The 4pσ level of He⁺ beside an antiproton at R = 5 bohr

An electron in ℝ³ has H = −½Δ − 2/r_A + 1/r_B in atomic units, with A and B fixed 5 apart. In ξ = (r_A+r_B)/5 and η = (r_B−r_A)/5, 4pσ has axial angular momentum m = 0, 2 nodes in ξ and one node in η. We enclose the 4pσ eigenvalue E.

Bounds are rounded outwards (lower ones down, upper ones up). Gaps and percentages come from the printed numbers, unless stated otherwise.

At R = 0 the level is the 4p state of charge 1, at −1/32. At large R, 4pσ becomes A's n = 4 parabolic state with n₁ = 2, n₂ = 1, at −1/8.

With E = −(2/25)p², 2r_Ar_B(H−E) splits into
X = −∂(ξ²−1)∂ + p²(ξ²−1) − 5ξ on ξ > 1 and Y = −∂(1−η²)∂ + p²(1−η²) − 15η on |η| < 1.
Let α be X's third eigenvalue, and β Y's second. Both grow with p, and they cancel at the p of 4pσ. So any p and λ with α ≥ λ ≥ −β prove E ≥ −(2/25)p², and the reverse inequalities prove the reverse.

For a lower bound take p = 0.74 and λ = −0.1, and put ν = 5/2p = 125/37 and x = 1.48(ξ−1). Expand in Laguerre functions, f = e^(−x/2) Σ cₖLₖ(x). X is the diagonal 2.96(k+1/2) − ν(ν−1) − 5, plus D†D with D = x d/dx + x/2 − 88/37. D†D is a sum of squares that link neighbouring k. Dropping the squares that reach k ≥ 4 can only lower X + 0.1. It leaves a diagonal tail ≥ 0.384 and this form, exact in the proof and rounded here:
−11.46c₀² − 8.495c₁² − 5.535c₂² − 2.575c₃² + (2.378c₀ + c₁)² + (1.378c₁ + 2c₂)² + (0.3784c₂ + 3c₃)².
Gaussian elimination, here and below on the exact form, gives the pivots −5.80 (c₀), −4.62 (c₁), 0.253 (c₂), 1.34 (c₃). Each negative one counts an eigenvalue under λ, and with 2 negative pivots, α ≥ −0.1.

On series Σ (2l+1)uₗPₗ(η) of Legendre polynomials, Y − 0.1 has the form Σ [(2l+1)(l²+l−15.1)uₗ² + 15(l+1)(uₗ−uₗ₊₁)² + 0.5476(l+1)(l+2)(uₗ−uₗ₊₂)²/(2l+3)]. Dropping the squares that reach l ≥ 7 leaves a tail ≥ 40.9 and this symmetric 7×7 band matrix:
l | diagonal | to l+1 | to l+2 | pivot
0 | 0.2651 | −15 | −0.3651 | 0.265
1 | 6.357 | −30 | −0.6571 | −842
2 | 30.80 | −45 | −0.9387 | 33.3
3 | 85.17 | −60 | −1.217 | 24.6
4 | 181.5 | −75 | −1.493 | 28.7
5 | 330.1 | −90 | – | 118
6 | 441.2 | – | – | 366
With one negative pivot, β ≥ 0.1 and E ≥ −(2/25)(0.74)² ≥ −0.04381.

For an upper bound keep every square, but set the coefficients with k ≥ 4 or l ≥ 7 to zero, which can only raise α and β. At p = 0.735, λ = −0.16 and ν = 500/147, X + 0.16 gives
−11.54c₀² − 8.598c₁² − 5.658c₂² − 2.718c₃² + (2.401c₀ + c₁)² + (1.401c₁ + 2c₂)² + (0.4014c₂ + 3c₃)² + (−0.5986c₃)²,
with pivots −5.77 (c₀), −4.63 (c₁), 0.198 (c₂), −0.682 (c₃), so α < −0.16. Y − 0.16 gives Σ [(2l+1)(l²+l−15.16)uₗ² + 15(l+1)(uₗ−uₗ₊₁)² + 0.540225(l+1)(l+2)(uₗ−uₗ₊₂)²/(2l+3)]:
l | diagonal | to l+1 | to l+2 | pivot
0 | 0.2002 | −15 | −0.3602 | 0.200
1 | 6.168 | −30 | −0.6483 | −1118
2 | 30.49 | −45 | −0.9261 | 32.7
3 | 84.73 | −60 | −1.201 | 23.0
4 | 181.0 | −75 | −1.473 | 17.5
5 | 331.2 | −90 | – | −17.7
6 | 547.4 | – | – | 1074
With 2 negative pivots, β < 0.16 and E < −0.04321.

Keeping N Laguerre and L Legendre terms, and tuning p, gives these bounds on E. The spreads are the distances between the two bounds on α, and on β, at the true p.
N | L | α spread | β spread | lower | upper | gap/(−E) | time
0 | 0 | – | – | −0.274 | none | – | 6 ms
4 | 3 | 0.008 | 7 | −0.0617 | −0.0287 | 76% | 7 ms
4 | 5 | 0.008 | 0.6 | −0.0461 | −0.0428 | 7.6% | 8 ms
4 | 7 | 0.008 | 0.002 | −0.043384 | −0.043333 | 0.12% | 8 ms
5 | 9 | 0.001 | 9×10⁻⁷ | −0.0433739 | −0.0433682 | 0.013% | 8 ms
6 | 9 | 0.0002 | 9×10⁻⁷ | −0.0433731 | −0.0433720 | 0.0025% | 8 ms
8 | 9 | 1×10⁻⁵ | 9×10⁻⁷ | −0.043372862 | −0.043372797 | 0.00015% | 6 ms
10 | 9 | 1×10⁻⁶ | 9×10⁻⁷ | −0.0433728451 | −0.0433728356 | 2.2×10⁻⁵% | 9 ms
13 | 11 | 5×10⁻⁸ | 9×10⁻¹¹ | −0.04337283933 | −0.04337283910 | 5.3×10⁻⁷% | 7 ms
The first row, with no squares, solves 10p + 2.5/p − 6.25/p² = 18. With long cuts but one whole group of squares omitted, the bound is −0.161 without 15(1−η) (271% too low), −0.0685 without D†D (58% too low) and −0.0452 without p²(1−η²) (4.2% too low).

Uncertified, the eigenfunctions of X and Y for 4pσ have ⟨ξ⟩ = 3.214, ⟨ξ²⟩ = 17.16, ⟨η⟩ = 0.450 and ⟨η²⟩ = 0.339. So ⟨1/r_A⟩ = (2/5)(3.214 + 0.450)/(17.16 − 0.339) = 0.0871, ⟨1/r_B⟩ = (2/5)(3.214 − 0.450)/(17.16 − 0.339) = 0.0657. Their unrounded values give ⟨−½Δ⟩ = 0.0652 and, by the virial theorem, dE/dR = −0.0044.

Going through the united atom's n = 4 shell, cuts that reach a gap of 0.01% before rounding give:
level | ξ, η nodes | p | N | L | E
4sσ | 3, 0 | 0.86 | 11 | 7 | [−0.058547, −0.058541]
4pσ | 2, 1 | 0.74 | 6 | 8 | [−0.043374, −0.043372]
4pπ | 2, 0 | 0.80 | 8 | 6 | [−0.051493, −0.051488]
4dσ | 1, 2 | 0.58 | 5 | 8 | [−0.026590, −0.026586]
4dπ | 1, 1 | 0.67 | 4 | 7 | [−0.035541, −0.035537]
4dδ | 1, 0 | 0.74 | 5 | 6 | [−0.043440, −0.043435]
4fσ | 0, 3 | 0.58 | 5 | 9 | [−0.026540, −0.026539]
4fπ | 0, 2 | 0.61 | 4 | 8 | [−0.029373, −0.029371]
4fδ | 0, 1 | 0.64 | 3 | 7 | [−0.033097, −0.033096]
4fφ | 0, 0 | 0.68 | 3 | 5 | [−0.037399, −0.037396]
This proves 4sσ < 4pπ < 4dδ < 4pσ < 4fφ < 4dπ < 4fδ < 4fπ < 4dσ < 4fσ.